Handy–Bessis bounds for the potential −4/r + 2r² + 0.5r³ (four dimensions, ℓ = 0)

A particle in four dimensions has H = p² + V(r), with V = −4/r + 2r² + 0.5r³ and ħ = 2m = 1. Its angular momentum is ℓ = 0. Bound the lowest level of this sector, E₀.

Bounds, including derived ones, are rounded outwards (lower ones down, upper ones up). Widths and widening factors come from the printed numbers.

The reduced radial function u obeys −u″ + Uu = Eu, with U = 0.75r⁻² − 4r⁻¹ + 2r² + 0.5r³, and vanishes at the origin like r^(3/2). The lowest state has no node, so μₜ = ∫rᵗ Gu dr, with G = r^(3/2), are the moments of a positive measure. For a test function Gh, (H − E)Gh = GR with
  R = −h″ − 3r⁻¹h′ + (0.5r³ + 2r² − 4r⁻¹ − E)h.
At E = E₀, ∫GRu dr = 0. Taking h = rᵗ gives
  0.5μₜ₊₃ + 2μₜ₊₂ − Eμₜ − 4μₜ₋₁ − t(t + 2)μₜ₋₂ = 0
With μ₀ = 1, in terms of E, μ₁, μ₋₁ and μ₂,
  μ₃ = 2E + 8μ₋₁ − 4μ₂
  μ₄ = 8 − 8E + 2Eμ₁ − 26μ₋₁ + 16μ₂
  μ₅ = −16 + 32E + 8μ₁ − 8Eμ₁ + 104μ₋₁ − 64μ₂ + 2Eμ₂
  μ₆ = 64 − 128E + 4E² − 2μ₁ + 32Eμ₁ − 416μ₋₁ + 16Eμ₋₁ + 264μ₂ − 16Eμ₂

Their Hankel matrix must be positive, also when weighted by r⁻¹. For instance,
  μ₁μ₃ − μ₂² = 2Eμ₁ − 4μ₁μ₂ + 8μ₁μ₋₁ − μ₂² ≥ 0
  μ₂μ₄ − μ₃² = −4E² + 8μ₂ + 8Eμ₂ − 32Eμ₋₁ + 2Eμ₁μ₂ + 38μ₂μ₋₁ − 64μ₋₁² ≥ 0
Where that fails, some h has R > 0, which the integral above forbids at E₀. At E = 1.1,
  h = r⁵ − 4r⁴ − 15r³ + 113r² − 227.2r + 155.85
  h′ = 5r⁴ − 16r³ − 45r² + 226r − 227.2
  h″ = 20r³ − 48r² − 90r + 226
  R = 0.5r⁸ − 15.5r⁶ + 25.4r⁵ + 112.8r⁴ − 378.975r³ + 343.4r² + 22.92r − 166.635 + 58.2r⁻¹
R is positive for r > 0, with minimum 0.23 at r ≈ 1.57. As h > 0 too, the local energy E + R/h exceeds E, and E₀ > 1.1 (Barta).
At E = 2.6,
  h = r³ − 6.7r² + 15.2r − 11.5
  h′ = 3r² − 13.4r + 15.2
  h″ = 6r − 13.4
  R = 0.5r⁶ − 1.35r⁵ − 5.8r⁴ + 22.05r³ − 9.58r² − 27.72r + 22.7 + 0.4r⁻¹
R is positive for r > 0, with minimum 0.060 at r ≈ 1.31. Here h changes sign at r ≈ 1.82. Kept only where h < 0, so that hR < 0, the test function is a trial state of energy below E, so E₀ < 2.6.
The table has the best bounds found as more moments are used, each with an exactly checked h. Diagonalization guides the search for E. The interval's width is relative to the first excitation energy in this sector, E₁ − E₀ ≈ 7.90.

moments up to | matrix size | E₀ | width | seconds
r⁴ | 3 | none | — | 0.02
r⁶ | 4 | [−5.2, 2.3] | 0.95 | 0.03
r⁸ | 5 | [1.15, 2.1] | 0.12 | 0.04
r¹⁰ | 6 | [1.20, 1.296] | 0.012 | 0.06
r¹² | 7 | [1.263, 1.2730] | 0.0013 | 0.07
r¹⁴ | 8 | [1.26838, 1.2704] | 2.6×10⁻⁴ | 0.08
r¹⁶ | 9 | [1.26838, 1.26872] | 4.3×10⁻⁵ | 0.1
r²⁰ | 11 | [1.2686483, 1.2686520] | 4.7×10⁻⁷ | 0.1
r²⁴ | 13 | [1.26865017, 1.26865029] | 1.5×10⁻⁸ | 0.1

With moments up to r¹⁰: leaving out the matrix weighted by r⁻¹ widens the interval to [1.17, 1.46], by a factor of 3.0. Any positive factor may multiply both the measure and the test function, which changes the recursion. With moments up to r¹⁰, and factors scaled to the diagonalized state's size:

factor | E₀ | width
exp(−r) | [1.256, 1.291] | 0.0044
exp(−2r) | [1.259, 1.281] | 0.0028
exp(−6r) | [1.219, 1.300] | 0.010
exp(−0.5r²) | [1.257, 1.2701] | 0.0017
exp(−1.3r²) | [−3.9, 1.2708] | 0.65
exp(−3r²) | ≤ 1.75 | —

With the factor exp(−0.5r²),
  R = −h″ + (2r − 3r⁻¹)h′ + (0.5r³ + r² + 4 − 4r⁻¹ − E)h
  0.5μₜ₊₃ + μₜ₊₂ + [2(t + 2) − E]μₜ − 4μₜ₋₁ − t(t + 2)μₜ₋₂ = 0
At E = 1.253,
  h = r⁷ + 1000r⁶ − 8500r⁵ + 31300r⁴ − 69000r³ + 115000r² − 155960r + 116860
  h′ = 7r⁶ + 6000r⁵ − 42500r⁴ + 125200r³ − 207000r² + 230000r − 155960
  h″ = 42r⁵ + 30000r⁴ − 170000r³ + 375600r² − 414000r + 230000
  R = 0.5r¹⁰ + 501r⁹ − 3250r⁸ + 7166.747r⁷ + 11543r⁶ − 123912.5r⁵ + 359401.1r⁴ − 528773r³ + 417565r² − 165342.12r + 24854.42 + 440r⁻¹
R is positive for r > 0, with minimum 65 at r ≈ 1.19. Also h > 0, so E₀ > 1.253.
At E = 1.5,
  h = r³ − 7r² + 18r − 16.7
  h′ = 3r² − 14r + 18
  h″ = 6r − 14
  R = 0.5r⁶ − 2.5r⁵ + 2r⁴ + 18.15r³ − 66.2r² + 94r − 57.75 + 12.8r⁻¹
R is positive for r > 0, with minimum 0.15 at r ≈ 0.623. Here h changes sign at r ≈ 2.40, so E₀ < 1.5.

moments up to | E₀ with this factor | width | seconds
r⁴ | ≤ 3.2 | — | 0.02
r⁶ | [−2.6, 1.42] | 0.51 | 0.03
r⁸ | [1.08, 1.290] | 0.027 | 0.03
r¹⁰ | [1.257, 1.2701] | 0.0017 | 0.04
r¹² | [1.2678, 1.26879] | 1.3×10⁻⁴ | 0.05
r¹⁴ | [1.26859, 1.268658] | 8.6×10⁻⁶ | 0.05
r¹⁶ | [1.2686468, 1.2686509] | 5.2×10⁻⁷ | 0.07
r²⁰ | [1.26865017, 1.26865020] | 3.8×10⁻⁹ | 0.1

E₀ is concave in the coefficient of r² in V, with slope ⟨r²⟩. The same method gives E₀ ≥ 1.0257059 at 1.7 and E₀ ≥ 1.5024369 at 2.3. The chords to E₀ ≤ 1.26865020 at 2 put ⟨r²⟩ in [0.779, 0.810], and diagonalization gives 0.794.

Perturbation theory about the Coulomb potential −6/r, whose lowest state is r^(3/2) exp(−2r), multiplies that state by 1 + h₁ + h₂ + …, with
  h₁ = (256r − 165r² − 88r³ − 12r⁴)/384
  h₂ = (30588215r² + 2747080r³ + 5097260r⁴ + 5479488r⁵ + 1994720r⁶ + 318720r⁷ + 20160r⁸)/41287680
Its partial sums, of the terms as rounded, compare with the best bounds on E₀ as follows.

order | energy term | sum | (sum − nearer bound)/(E₁ − E₀)
0 and 1 | 101/48 ≈ 2.104 | 2.104 | 0.11
2 | ≈ −4.594 | −2.490 | −0.48
3 | ≈ 40.046 | 37.556 | 4.6
4 | ≈ −624.685 | −587.129 | −74

Let E* be the lowest level for ℓ = 1. With test functions r^(5/2) exp(−0.5r²) h,
  R = −h″ + (2r − 5r⁻¹)h′ + (0.5r³ + r² + 6 − 4r⁻¹ − E)h
  0.5μₜ₊₃ + μₜ₊₂ + [2(t + 3) − E]μₜ − 4μₜ₋₁ − t(t + 4)μₜ₋₂ = 0
  μ₃ = −12 + 2E + 8μ₋₁ − 2μ₂
  μ₄ = 32 − 4E − 16μ₁ + 2Eμ₁ − 6μ₋₁ + 4μ₂
  μ₅ = −40 + 8E + 40μ₁ − 4Eμ₁ + 12μ₋₁ − 28μ₂ + 2Eμ₂
At E = 5.8,
  h = r³ + 4000r² − 18000r + 22400
  h′ = 3r² + 8000r − 18000
  h″ = 6r + 8000
  R = 0.5r⁶ + 2001r⁵ − 5000r⁴ − 6793.8r³ + 39196r² − 55621r + 28480 + 400r⁻¹
R is positive for r > 0, with minimum 440 at r ≈ 1.55. Also h > 0, so E* > 5.8.
At E = 6.6,
  h = r³ − 13r² + 55r − 70
  h′ = 3r² − 26r + 55
  h″ = 6r − 26
  R = 0.5r⁶ − 5.5r⁵ + 14.5r⁴ + 25.4r³ − 118.2r² + 108r − 22 + 5r⁻¹
R is positive for r > 0, with minimum 0.42 at r ≈ 1.48. Here h changes sign at r ≈ 2.31, so E* < 6.6.
Moments up to r²⁰ put E* in [6.23601431, 6.23601433], and E* − E₀ in [4.96736411, 4.96736416].